The monomer–dimer gas on a three-dimensional net with coordination 3, 4, 5 and 6

The infinite net has sites A, B, C and D in each cell (r₁,r₂,r₃). The bonds are A–B, A–B(0,−1,0), A–C, A–C(0,0,−1), B–D, B–D(1,0,0), B–D(0,0,−1), B–D(1,0,−1), C–D and their translates, where a bare letter means cell 0. Dimers cover bonds, no two sharing a site, with activity z = 1. Bound the pressure p = lim (ln Z)/N per site.

Bounds are rounded outwards (lower ones down, upper ones up). Gaps and percentages come from the printed numbers.

By Heilmann–Lieb the matching polynomial's roots are real, with squares x ≤ 4(6 − 1) = 20. So p is the mean of g(x) = ½ ln(1 + x), whose derivatives alternate in sign. By Godsil, ⟨xᵏ⟩ counts closed walks of length 2k on the tree of self-avoiding paths.

From A, the paths of 1, 2, … steps number 4, 14, 52, 214, 744, and the closed walks of 2, 4, … steps 4, 4² + 2×5 + 2×2 = 30, 4³ + 2×4×14 + 2×5² + 2×2² + 52 = 286, then 3116 and 36866.
From B, the paths of 1, 2, … steps number 6, 22, 86, 294, 1114, and the closed walks of 2, 4, … steps 6, 6² + 2×3 + 4×4 = 58, 6³ + 2×6×22 + 2×3² + 4×4² + 86 = 648, then 7810 and 98700.
From C, the paths of 1, 2, … steps number 3, 10, 44, 158, 628, and the closed walks of 2, 4, … steps 3, 3² + 2×3 + 4 = 19, 3³ + 2×3×10 + 2×3² + 4² + 44 = 165, then 1707 and 19589.
From D, the paths of 1, 2, … steps number 5, 22, 78, 288, 998, and the closed walks of 2, 4, … steps 5, 5² + 4×5 + 2 = 47, 5³ + 2×5×22 + 4×5² + 2² + 78 = 527, then 6401 and 81423.
With four rings of 4 bonds per cell, the mean first departs from that on the tree of all non-reversing paths at k = 4: 9533/2 − 8×4/4 = 9517/2.

For k = 0, 1, …, the moments mₖ = ⟨xᵏ⟩ begin 1, 9/2, 77/2, 813/2, 9517/2, 118289/2, 1528229/2, 20281291/2. The means of (20 − x)xᵏ begin 31/2, 103/2, 727/2, 6743/2, 72051/2, 837551/2.

A Gauss, Radau or Lobatto rule replaces the spectrum by a few weighted nodes with the same moments up to order K, fixing none, one or both ends of x's range as nodes. The others are the roots of a polynomial that is orthogonal under the weight which vanishes at those ends. The rule integrates a Hermite interpolant of g, whose remainder has one sign, so rules with a node at 0 give lower bounds and the others upper bounds.
K = 1: Lobatto gives (31/40) g(0) + (9/40) g(20), so p ≥ 0.342.
   Gauss gives g(9/2), so p ≤ 0.853.
K = 2: Radau gives (73/154) g(0) + (81/154) g(77/9), so p ≥ 0.593.
   Radau gives (961/1034) g(103/31) + (73/1034) g(20) ≈ 0.6803 + 0.1075, so p ≤ 0.788.
K = 3: Lobatto gives 0.4102 g(0) + 0.5638 g(727/103) + 0.02603 g(20) ≈ 0 + 0.5882 + 0.0396, so p ≥ 0.627.
   Gauss, from the roots of 73x² − 933x + 1388, gives 0.7023 g(1.719) + 0.2977 g(11.06) ≈ 0.351 + 0.371, so p ≤ 0.722.
K = 4: Radau, from the roots of 347x² − 5763x + 17960, gives 0.2999 g(0) + 0.5084 g(4.157) + 0.1917 g(12.45) ≈ 0 + 0.417 + 0.249, so p ≥ 0.666.
   Radau, from the roots of 1491x² − 16769x + 20750, gives 0.64504 g(1.4156) + 0.345404 g(9.83124) + 0.009557 g(20) ≈ 0.2844 + 0.4115 + 0.0145, so p ≤ 0.711.
K = 5: Lobatto, from the roots of 41500x² − 629773x + 1728257, gives 0.2731 g(0) + 0.4943 g(3.597) + 0.2291 g(11.58) + 0.003494 g(20) ≈ 0 + 0.377 + 0.290 + 0.005, so p ≥ 0.672.
   Gauss, from the roots of 10772x³ − 221045x² + 1096157x − 801292, gives 0.5090 g(0.8807) + 0.3567 g(6.361) + 0.1343 g(13.28) ≈ 0.1608 + 0.3560 + 0.1785, so p ≤ 0.696.
K = 6: Radau, from the roots of 200323x³ − 4880319x² + 33166819x − 54735523, gives 0.2182 g(0) + 0.4254 g(2.436) + 0.2564 g(8.128) + 0.09999 g(13.80) ≈ 0 + 0.2625 + 0.2835 + 0.1347, so p ≥ 0.680.
   Radau, from the roots of 4719962x³ − 90241286x² + 405917341x − 259057257, gives 0.4739 g(0.7622) + 0.3629 g(5.681) + 0.1619 g(12.68) + 0.001254 g(20) ≈ 0.134 + 0.345 + 0.212 + 0.002, so p ≤ 0.693.

Gaps are relative to the last row's midpoint, p ≈ 0.686, and some odd K are skipped.
K | p ≥ | p ≤ | gap/p
6 | 0.680 | 0.693 | 1.9%
7 | 0.6822 | 0.6886 | 0.93%
8 | 0.6844 | 0.6879 | 0.51%
10 | 0.6854 | 0.6865 | 0.16%
12 | 0.68576 | 0.68609 | 0.048%
13 | 0.68580 | 0.68598 | 0.026%
These rules and 13 exact moments took 4 s. The Mayer series begins 9/4 − 77/8 + 271/4 − 9517/16 ≈ −534.4, with growing terms. Over a range of z, K = 8 gives:
z | p ≥ | p ≤
1/4 | 0.318135 | 0.318180
1/2 | 0.48165 | 0.48219
1 | 0.6844 | 0.6879
2 | 0.919 | 0.932
4 | 1.175 | 1.210
10 | 1.535 | 1.617

The covered share of the sites is ρ = ⟨zx/(1 + zx)⟩. Its derivatives in x alternate too, and the rules without the top node are Padé approximants. These are the first few.
ρ ≤ 9z/(2 + 9z) ≤ 0.8182
ρ ≥ 81z/(18 + 154z) ≥ 0.4709
ρ ≤ (657z + 2776z²)/(146 + 1866z + 2776z²) ≤ 0.7171
ρ ≥ (3123z + 25148z²)/(694 + 11526z + 35920z²) ≥ 0.5872
ρ ≤ (96948z + 1159961z² + 1602584z³)/(21544 + 442090z + 2192314z² + 1602584z³) ≤ 0.6715
K = 13 gives 0.6416 ≤ ρ ≤ 0.6429. The Bethe approximation, which ignores rings, gives p ≈ 0.68516, and that lies 0.093% of p below the lower bound.